Choosing moments to bound the energy of a 10-site piece of the triangular lattice in the Hubbard model

The sites, with one orbital each, lie on a triangular grid:

 1   2   3   4
   5       6   7   8
             9  10

The 15 nearest-neighbour bonds are 1–2–3–4, 6–7–8, 9–10, 1–5, 2–5, 3–6, 4–6, 4–7, 6–9, 7–9, 7–10 and 8–10. The Hamiltonian is H = −t Σ hᵢⱼ + U Σ nᵢ↑nᵢ↓, where hᵢⱼ = Σσ (c†ᵢσ cⱼσ + h.c.) hops along a bond. Here t = 1 and U = 8, so energies are in units of t.

E₀ is the lowest energy of this finite lattice model with eight electrons. Which of 10 families of constraints raise a lower bound on it most?

Bounds are rounded outwards (lower ones down, upper ones up). Unless stated otherwise, gaps and percentages come from the printed numbers.

The one-electron levels are −3.418, −2.219, −1.505, −0.225, 0.248, 1 (twice), 1.298, 1.799 and 2.023, so eight free electrons close a shell below a gap of 0.473, at a total of −14.73. With the interaction, the best determinant found, which breaks spin symmetry with |n↑ − n↓| up to 0.87, gives E₀ ≤ −6.3372, and a Lanczos vector of spin 0 over 44,100 determinants gives E₀ ≤ −8.3697. Their difference, 2.0325, serves as the correlation energy.

A ground state makes the matrix ⟨A†B⟩ positive semidefinite for A, B in any list of operators, and has ⟨A†(Σnᵢ − 8)⟩ = 0, so the least ⟨H⟩ under these conditions is a lower bound. The first list has 1, cᵢσ, nᵢ, nᵢ↑nᵢ↓, cᵢ↑cᵢ↓, the spins Sᵢ and their adjoints. Averaging over spin rotations and the symmetry (1↔5) leaves 276 unknown moments, and the bound is −14.6906. No state has the optimal moments found. They make site 8 empty, single and double with probabilities p₀ = 0.000, p₁ = 1.000 and p₂ = 0.000, for which Cauchy–Schwarz limits √(⟨h₇₈⟩² + ⟨h₈,₁₀⟩²) to √(8p₁)(√p₀ + √p₂) = 0.00, yet they have √(0.850² + 1.404²) = 1.64.

At site 2 the equations of motion are
  [c₂↑, H] = −c₁↑ − c₃↑ − c₅↑ + 8n₂↓c₂↑,
  [n₂↓c₂↑, H] = 8n₂↓c₂↑ − (n₂↓c₁↑ − S⁻₂c₁↓ + c†₁↓c₂↑c₂↓) − (n₂↓c₃↑ − S⁻₂c₃↓ + c†₃↓c₂↑c₂↓) − (n₂↓c₅↑ − S⁻₂c₅↓ + c†₅↓c₂↑c₂↓).
They suggest some of these 10 candidates, each taken together with adjoints, spin-rotated images and i ↔ j:
- Hubbard operators: nᵢ↓cᵢ↑ on the 10 sites
- bond hops: c†ᵢσ cⱼσ′ on the 15 bonds
- spin-dressed electrons: Sᶻᵢcⱼ↑ + S⁻ᵢcⱼ↓ on the 15 bonds
- charge-dressed electrons: nᵢcⱼ↑ on the 15 bonds
- pair-dressed holes: c†ⱼ↓cᵢ↑cᵢ↓ on the 15 bonds
- electron triples: cᵢ↑cᵢ↓cⱼ↑ on the 15 bonds
- exchange operators: Sᵢ·Sⱼ on the 15 bonds
- distant spin dressings: Sᶻᵢcₖ↑ + S⁻ᵢcₖ↓ on the 12 pairs i, k two bonds apart
- two-site density matrices: ρ ⪰ 0 on the 15 bonds
- three-site density matrices: ρ ⪰ 0 on the 22 connected triples

Each round tries every candidate left. The table gives the share of the remaining gap that it closes, and the best is kept. A row ends when its family is kept, and too large means over 3500 moments. Nothing tried in round 5 reaches 2%, so we stop there. Figures for sets whose bounds aren't printed use unrounded values.

candidate | round 1 | round 2 | round 3 | round 4 | round 5
Hubbard operators | 78%
bond hops | 63% | 13% | 7% | 5% | too large
spin-dressed electrons | 0% | 59%
charge-dressed electrons | 22% | 18% | 21% | 27%
pair-dressed holes | 42% | 6% | 12% | 13% | too large
electron triples | 0% | 0% | 0.2% | 0.1% | too large
exchange operators | 0% | 0% | 1% | 1% | too large
distant spin dressings | 0% | 35% | 34%
two-site density matrices | 38% | 12% | 3% | 4% | 0.1%
three-site density matrices | 66% | 40% | 30% | 25% | too large

round | added | moments | largest block | seconds for the kept set | E₀ ≥ | gap/correlation energy
1 | Hubbard operators | 386 | 18 | 0.09 | −9.7791 | 69%
2 | spin-dressed electrons | 1049 | 45 | 0.7 | −8.9541 | 29%
3 | distant spin dressings | 1946 | 67 | 3.5 | −8.7535 | 19%
4 | charge-dressed electrons | 3287 | 94 | 15 | −8.6483 | 14%

The spin-dressed electrons work together with the Hubbard operators: they raise the bound by under 0.001 in round 1, but by 0.8250 in round 2. Once the Hubbard operators are in, the gain from three-site density matrices falls from 4.167 to 0.561. Leaving one family out of the final set multiplies its gap by 11 (Hubbard operators), 2.7 (spin-dressed electrons), 1.66 (distant spin dressings) and 1.38 (charge-dressed electrons).

Here are some uncertified moments of the optima found, beside the symmetry-averaged trial state's. Spin correlations are left out where the energy needn't fix them yet.

moment | round 1 | round 2 | round 4 | trial state
⟨n₁⟩ | 0.805 | 0.788 | 0.798 | 0.779
⟨n₂⟩ | 0.767 | 0.750 | 0.752 | 0.720
⟨n₃⟩ | 0.797 | 0.829 | 0.829 | 0.838
⟨n₄⟩ | 0.840 | 0.811 | 0.807 | 0.813
⟨n₆⟩ | 0.787 | 0.760 | 0.764 | 0.768
⟨n₇⟩ | 0.709 | 0.706 | 0.700 | 0.688
⟨n₈⟩ | 0.878 | 0.888 | 0.880 | 0.892
⟨n₁↑n₁↓⟩ | 0.027 | 0.024 | 0.025 | 0.025
⟨n₂↑n₂↓⟩ | 0.029 | 0.028 | 0.029 | 0.029
⟨n₃↑n₃↓⟩ | 0.020 | 0.029 | 0.030 | 0.031
⟨n₄↑n₄↓⟩ | 0.028 | 0.027 | 0.029 | 0.030
⟨n₆↑n₆↓⟩ | 0.033 | 0.031 | 0.034 | 0.036
⟨n₇↑n₇↓⟩ | 0.034 | 0.034 | 0.035 | 0.036
⟨n₈↑n₈↓⟩ | 0.021 | 0.025 | 0.025 | 0.026
⟨h₁₂⟩ | 0.872 | 0.840 | 0.823 | 0.851
⟨h₁₅⟩ | 1.059 | 1.016 | 0.997 | 1.046
⟨h₂₃⟩ | 0.822 | 0.733 | 0.716 | 0.668
⟨h₃₄⟩ | 0.802 | 0.754 | 0.768 | 0.811
⟨h₃₆⟩ | 0.728 | 0.610 | 0.572 | 0.438
⟨h₄₆⟩ | 0.760 | 0.849 | 0.865 | 0.876
⟨h₄₇⟩ | 0.706 | 0.608 | 0.574 | 0.492
⟨S₁·S₂⟩ | – | −0.168 | −0.161 | −0.146
⟨S₁·S₅⟩ | – | −0.381 | −0.386 | −0.389
⟨S₂·S₃⟩ | – | −0.092 | −0.084 | −0.077
⟨S₃·S₄⟩ | – | −0.254 | −0.269 | −0.312
⟨S₃·S₆⟩ | – | −0.106 | −0.070 | 0.029
⟨S₄·S₆⟩ | – | −0.240 | −0.250 | −0.271

With the multipliers checked in interval arithmetic, the families kept give −8.6483 ≤ E₀ ≤ −8.3697. For other values of U, here is the bracket with the first list and Hubbard operators, and the share of it that one more family closes.

U | −8 | −2 | 1 | 2 | 4 | 16
E₀ ≤ | −36.566 | −18.688 | −13.197 | −11.950 | −10.198 | −6.983
E₀ ≥ | −37.681 | −19.105 | −13.411 | −12.514 | −11.258 | −8.479
bond hops | 1% | 13% | 25% | 20% | 17% | 8%
spin-dressed electrons | 12% | 36% | 69% | 64% | 61% | 57%
charge-dressed electrons | 40% | 39% | 32% | 22% | 19% | 20%
pair-dressed holes | 15% | 17% | 15% | 10% | 8% | 5%
electron triples | 0% | 0% | 0% | 0% | 0% | 0%
exchange operators | 0% | 0% | 0% | 0% | 0% | 0%
distant spin dressings | 4% | 25% | 43% | 33% | 32% | 38%
two-site density matrices | 3% | 1% | 1% | 3% | 7% | 19%
three-site density matrices | 33% | 30% | 37% | 37% | 36% | 46%